Bounds on BeLiHe⁷⁺ (line with spacings R and 3R/2, R = 0.8 bohr) carried over from other molecules

Two electrons move in the continuum around fixed nuclei: He, Li and Be lie on a line in that order, with spacings R and 3R/2, where R = 0.8. In atomic units Ĥ = h₁ + h₂ + 1/r₁₂, with h = −∇²/2 − 2/r_He − 3/r_Li − 4/r_Be. Energies omit the nuclear repulsion, 6/0.8 + 12/1.2 + 8/2 = 21.5. The point group is C∞v, of whose rotations about the z axis only multiples of 45° are used to sort the states. How well do certified results for other charges and sizes bound the energy E of its lowest singlet and triplet, with no new integral?

Bounds are rounded outwards (lower ones down, upper ones up), with L/κ and its weighted sum rounded down and the cost of missing charge up. Percentages come from the printed numbers.

Let another molecule have the certified lower bound L, and fit on some of these centres when enlarged κ times. Scaling gives κT − ΣZ/r + 1/r₁₂ ≥ L/κ with its charges Z, where T is the kinetic energy. From a library of solved molecules of comparable charge and size, a linear program picks some, with weights w that use no more repulsion than Ĥ has (Σw ≤ 1), and leave a share t = 1 − Σwκ ≥ 0 of T. If charges totalling z are missing once w is rounded down, they and tT are bounded like a hydrogenic atom, which costs z²/t for singlets and 5z²/(8t) for triplets. Then E is at least Σ wL/κ less that cost. Each row names a molecule, its charges and the centres that it is put on, and κ is the first two centres' distance here over that in the molecule (rounded up if irrational).

singlets of diatomics | L | κ | Z at He | Z at Li | Z at Be | L/κ | w
Li₂⁴⁺ (3, 3) on He, Li | −13.512 | 0.8/1.25 = 0.64 | 3 | 3 | 0 | −21.113 | 0.166
Li₂⁴⁺ (3, 3) on Li, Be | −11.539 | 1.2/2 = 0.6 | 0 | 3 | 3 | −19.232 | 0.258
B₂⁸⁺ (5, 5) on Li, Be | −34.558 | 1.2/1 = 1.2 | 0 | 5 | 5 | −28.799 | 0.275
C₂¹⁰⁺ (6, 6) on He, Be | −43.354 | 2/1.5 = 4/3 | 6 | 0 | 6 | −32.516 | 0.25
N₂¹²⁺ (7, 7) on Li, Be | −65.942 | 1.2/0.8 = 1.5 | 0 | 7 | 7 | −43.962 | 0.05
weighted sum |  | 74953/75000 | 1.998 | 2.997 | 3.999 | −26.7135 | 0.999

With z = 0.002 + 0.003 + 0.001 and t = 47/75000, E ≥ −26.7135 − 0.0575 = −26.7710.

singlets of up to three centres | L | κ | Z at He | Z at Li | Z at Be | L/κ | w
LiHe₂⁵⁺ (2, 2, 3) on He, Li, Be | −12.307 | 0.8/1 = 0.8 | 2 | 2 | 3 | −15.384 | 0.442
Li₂He⁶⁺ (3, 2, 3) on He, Li, Be | −14.731 | 0.8/1 = 0.8 | 3 | 2 | 3 | −18.414 | 0.295
C₂¹⁰⁺ (6, 6) on Li, Be | −50.861 | 1.2/0.8 = 1.5 | 0 | 6 | 6 | −33.908 | 0.081
N₂¹²⁺ (7, 7) on Li, Be | −65.942 | 1.2/0.8 = 1.5 | 0 | 7 | 7 | −43.962 | 0.147
ON¹³⁺ (8, 7) on Be, He | −73.250 | 2/1 = 2 | 7 | 0 | 8 | −36.625 | 0.032
weighted sum |  | 0.9956 | 1.993 | 2.989 | 3.982 | −22.6129 | 0.997

With z = 0.007 + 0.011 + 0.018 and t = 0.0044, E ≥ −22.6129 − 0.2946 = −22.9075. From above, the library's best singlet trial function for this shape, that of LiHe₂⁵⁺ (2, 2, 3) on He, Li, Be, with κ = 0.8, has T ≤ 6.410, 1/r₁₂ ≤ 0.780 and Σ1/r ≥ 1.643 at He, 2.527 at Li and 3.718 at Be, so E ≤ 6.410/0.8² + (0.780 − 2·1.643 − 3·2.527 − 4·3.718)/0.8 ≤ −21.183.

triplets of diatomics | L | κ | Z at He | Z at Li | Z at Be | L/κ | w
Li₂⁴⁺ (3, 3) on He, Li | −12.860 | 0.8/1.25 = 0.64 | 3 | 3 | 0 | −20.094 | 0.166
Li₂⁴⁺ (3, 3) on Li, Be | −11.508 | 1.2/2 = 0.6 | 0 | 3 | 3 | −19.180 | 0.258
B₂⁸⁺ (5, 5) on Li, Be | −34.001 | 1.2/1 = 1.2 | 0 | 5 | 5 | −28.335 | 0.275
C₂¹⁰⁺ (6, 6) on He, Be | −43.352 | 2/1.5 = 4/3 | 6 | 0 | 6 | −32.514 | 0.25
N₂¹²⁺ (7, 7) on Li, Be | −65.329 | 1.2/0.8 = 1.5 | 0 | 7 | 7 | −43.553 | 0.05
weighted sum |  | 74953/75000 | 1.998 | 2.997 | 3.999 | −26.3824 | 0.999

With z = 0.002 + 0.003 + 0.001 and t = 47/75000, E ≥ −26.3824 − 0.0360 = −26.4184.

triplets of up to three centres | L | κ | Z at He | Z at Li | Z at Be | L/κ | w
BHe₂⁷⁺ (2, 2, 5) on He, Li, Be | −22.799 | 0.8/0.8 = 1 | 2 | 2 | 5 | −22.799 | 15/47
Li₂He⁶⁺ (2, 3, 3) on He, Li, Be | −15.203 | 0.8/1 = 0.8 | 2 | 3 | 3 | −19.004 | 17/47
Li₃⁷⁺ (3, 3, 3) on He, Li, Be | −19.172 | 0.8/0.8 = 1 | 3 | 3 | 3 | −19.172 | 10/47
C₂¹⁰⁺ (6, 6) on Li, Be | −49.728 | 1.2/0.8 = 1.5 | 0 | 6 | 6 | −33.152 | 4/47
OC¹²⁺ (8, 6) on Be, Li | −74.797 | 1.2/0.5 = 2.4 | 0 | 6 | 8 | −31.166 | 1/47
weighted sum |  | 1 | 2 | 3 | 4 | −21.7138 | 1

No charge is missing, so E ≥ −21.7138. From above, the library's best triplet trial function for this shape, that of LiHeH⁴⁺ (1, 2, 3) on He, Li, Be, with κ = 0.64, has T ≤ 6.708, 1/r₁₂ ≤ 0.524 and Σ1/r ≥ 1.166 at He, 2.589 at Li and 3.538 at Be, so E ≤ 6.708/0.64² + (0.524 − 2·1.166 − 3·2.589 − 4·3.538)/0.64 ≤ −20.696.

Solving this system directly shows the losses. In brackets is each bound's distance from the direct upper bound, relative to the ionization energy (the ion's ground energy, from a separate trial function, less this level's upper bound: −11.643 + 21.510 = 9.867 for ¹Σ⁺, −11.643 + 20.975 = 9.332 for ³Σ⁺):

spin | direct enclosure | direct, without electron repulsion | carried lower bounds | carried upper bound
singlet | [−21.511296, −21.510882] | −23.308 (18%) | −26.7710 (53%), −22.9075 (14%) | −21.183 (3.3%)
triplet | [−20.9759507, −20.9758561] | −21.797 (8.8%) | −26.4184 (58%), −21.7138 (7.9%) | −20.696 (3.0%)